Ising model on the two-sublattice honeycomb lattice: how to share the energy among clusters

The infinite two-sublattice honeycomb lattice consists of the integer points (x, y) with x − y ≡ 1 (type A) or 2 (type B) mod 3, with metric R² = x² + xy + y². Each site has a spin σ = ±1, and H = Σ J σᵢσⱼ − Σ h σᵢ, counting each pair once, with couplings labelled by symmetry class.

class | R² | example | pairs per site
1 | 1 | (1,0) to (0,1), A–B | 3/2
2 | 3 | (1,0) to (0,2), A–A | 3/2
2′ | 3 | (2,0) to (0,1), B–B | 3/2
3 | 4 | (1,0) to (−1,0), A–B | 3/2

Bound the ground-state energy per site, E₀, for (J₁, J₂, J₂′, J₃, h) = (4, 2, 3, −2, 5), (4, 1, 1, −1, 14) and (8, 2, −1, −2, 2).

Lower bounds given as decimals are rounded down. Gaps come from the printed bounds.

With spatial averages M = ⟨σ⟩ and C = ⟨σᵢσⱼ⟩, the energy per site is E = (3/2)J₁C₁ + (3/2)J₂C₂ + (3/2)J₂′C₂′ + (3/2)J₃C₃ − (1/2)hM_A − (1/2)hM_B. If a cluster's energy ε averages to E over its symmetry images, then E₀ ≥ min ε. Equal shares divide each coefficient by the number of such terms in the cluster. Optimized shares, from a linear program, move weight between terms that are congruent under the lattice's symmetries. Consistent marginals also allow differences of congruent products that are not in H, which average to zero too. Every bound is checked exactly on all states. The clusters need not be nested, and a site's letter also stands for its value.

sites | cluster | terms in M_A, M_B, C₁, C₂, C₂′, C₃ | states up to symmetry
6 | a (1,0), b (2,0), c (0,1), d (2,1), e (0,2), f (1,2) | 3, 3, 6, 3, 3, 3 | 20
7 | a (1,0), b (2,0), c (−1,1), d (0,1), e (2,1), f (0,2), g (1,2) | 4, 3, 7, 5, 3, 3 | 80
10 | a (1,−1), b (−1,0), c (1,0), d (2,0), e (−1,1), f (0,1), g (−2,2), k (0,2), l (1,2), m (−1,3) | 3, 7, 9, 3, 12, 6 | 208
12 | a (0,−2), b (2,−2), c (0,−1), d (1,−1), e (−2,0), f (−1,0), g (1,0), k (2,0), l (−1,1), m (0,1), o (−2,2), p (0,2) | 6, 6, 12, 9, 9, 9 | 816

The 6-site cluster can be checked by hand. The table below lists its states up to symmetry, with their sums of the terms in M_A, M_B, C₁, C₂, C₂′, C₃, and their energies.
For (4, 2, 3, −2, 5), equal shares for (M_A, M_B, C₁, C₂, C₂′, C₃) are (−5/6, −5/6, 1, 1, 3/2, −1), which gives ε₁ ≥ −55/6.
For (4, 1, 1, −1, 14), equal shares are (−7/3, −7/3, 1, 1/2, 1/2, −1/2), which gives ε₂ ≥ −55/6.
For (8, 2, −1, −2, 2), equal shares are (−1/3, −1/3, 2, 1, −1/2, −1), which gives ε₃ ≥ −49/6.

abcdef | sums of its terms | 6ε₁ | 6ε₂ | 6ε₃
++++++ | 3, 3, 6, 3, 3, 3 | 33 | −39 | 51
+++++− | 3, 1, 2, 3, −1, 1 | −5 | −41 | 31
++++−+ | 1, 3, 2, −1, 3, 1 | 7 | −41 | −5
++++−− | 1, 1, 2, −1, −1, −1 | −7 | −19 | 23
+++−−+ | −1, 3, −2, −1, 3, −1 | 5 | −31 | −37
+++−−− | −1, 1, 2, −1, −1, −3 | 15 | 15 | 39
++−++− | 3, −1, −2, 3, −1, −1 | −7 | −31 | −1
++−+−− | 1, −1, 2, −1, −1, −3 | 15 | 15 | 39
++−−++ | 1, 1, −2, −1, −1, 3 | −55 | −55 | −49
++−−+− | 1, −1, −2, −1, −1, 1 | −33 | −21 | −33
++−−−+ | −1, 1, −2, −1, −1, 1 | −33 | −21 | −33
++−−−− | −1, −1, 2, −1, −1, −1 | 13 | 37 | 31
+−−++− | 3, −3, −6, 3, 3, −3 | 27 | −9 | −45
+−−+−− | 1, −3, −2, −1, 3, −1 | 25 | 25 | −29
+−−−−+ | −1, −1, −2, −1, −1, 3 | −35 | 1 | −41
+−−−−− | −1, −3, 2, −1, 3, 1 | 47 | 71 | 11
−++−−+ | −3, 3, −6, 3, 3, −3 | 27 | −9 | −45
−++−−− | −3, 1, −2, 3, −1, −1 | 13 | 25 | 7
−+−−−− | −3, −1, 2, 3, −1, 1 | 35 | 71 | 47
−−−−−− | −3, −3, 6, 3, 3, 3 | 93 | 129 | 75

For (4, 2, 3, −2, 5), take σ = −1 only where x + y ≡ 0 mod 2 (4-site cell). Its moments (M_A, M_B, C₁, C₂, C₂′, C₃) are (0, 0, −1/3, −1/3, −1/3, 1), so E₀ ≤ −15/2. The table gives a lowest state of each cluster under equal shares, and its lower bounds. Gaps, in brackets, are relative to the ordering energy (a uniformly random configuration’s energy minus this one’s), 15/2. Consistent marginals gain nothing over optimized shares on these clusters. An entry “same” repeats the bound to its left.

sites | lowest state | equal | optimized
6 | ++−−++ | −55/6 (22%) | same
7 | +++−−++ | −8.555 (14%) | −15/2
10 | +++−+−−−++ | −365/42 (16%) | −15/2
12 | +++−+−−+−+++ | −55/6 (22%) | −15/2

So E₀ = −15/2. On 7 sites equal shares pick +++−−++, which, averaged over the cluster's symmetries, gives ⟨ac⟩ = 1 but ⟨ae⟩ = −1, although these are congruent.

For (4, 1, 1, −1, 14), take σ = −1 only at (1,0), (1,2), with periods (2,2), (−2,4) (8-site 2×2 cell). Its moments are (1/2, 1/2, 0, 0, 0, 1), so E₀ ≤ −17/2. Gaps, in brackets, are relative to the ordering energy, 17/2. Consistent marginals gain nothing over optimized shares on these clusters.

sites | lowest state | equal | optimized
6 | ++−−++ | −55/6 (7.8%) | same
7 | +++−−++ | −1061/105 (19%) | −17/2
10 | +++++−++++ | −10 (18%) | −17/2
12 | +++++−−+++++ | −21/2 (24%) | −17/2

So E₀ = −17/2.

For (8, 2, −1, −2, 2), take σ = −1 only at (0,−4), (4,−4), (1,−3), (−1,−2), (2,−2), (−5,−1), (0,−1), (3,−1), (−7,0), (−4,0), (−2,0), (1,0), (4,0), (−6,1), (−1,1), (2,1), (5,1), (8,1), (−5,2), (−3,2), (0,2), (6,2), (−2,3), (2,3), (4,3), (8,3), (0,4), (6,4), (−2,5), (1,5), (−1,6), (−3,7), (0,7), with periods (12,−3), (3,9) (78-site √39×√39 cell). Its moments are (1/13, 3/13, −9/13, 5/13, 19/39, −7/39), so E₀ ≤ −199/26. Gaps, in brackets, are relative to the ordering energy, 199/26. Consistent marginals gain nothing over optimized shares on these clusters.

sites | lowest state | equal | optimized
6 | ++−−++ | −49/6 (6.7%) | same
7 | +−−++−+ | −8.577 (12%) | −8 (4.5%)
10 | ++−+−+++−− | −167/14 (56%) | −47/6 (2.3%)
12 | ++−+++−+−+++ | −21/2 (37%) | −79/10 (3.2%)

So −47/6 ≤ E₀ ≤ −199/26. On 7 sites equal shares pick +−−++−+, which gives ⟨c⟩ = −1 but ⟨a⟩ = 0.

The linear programs for the two largest clusters took 0.08 s on 10 sites and 0.3 s on 12 sites.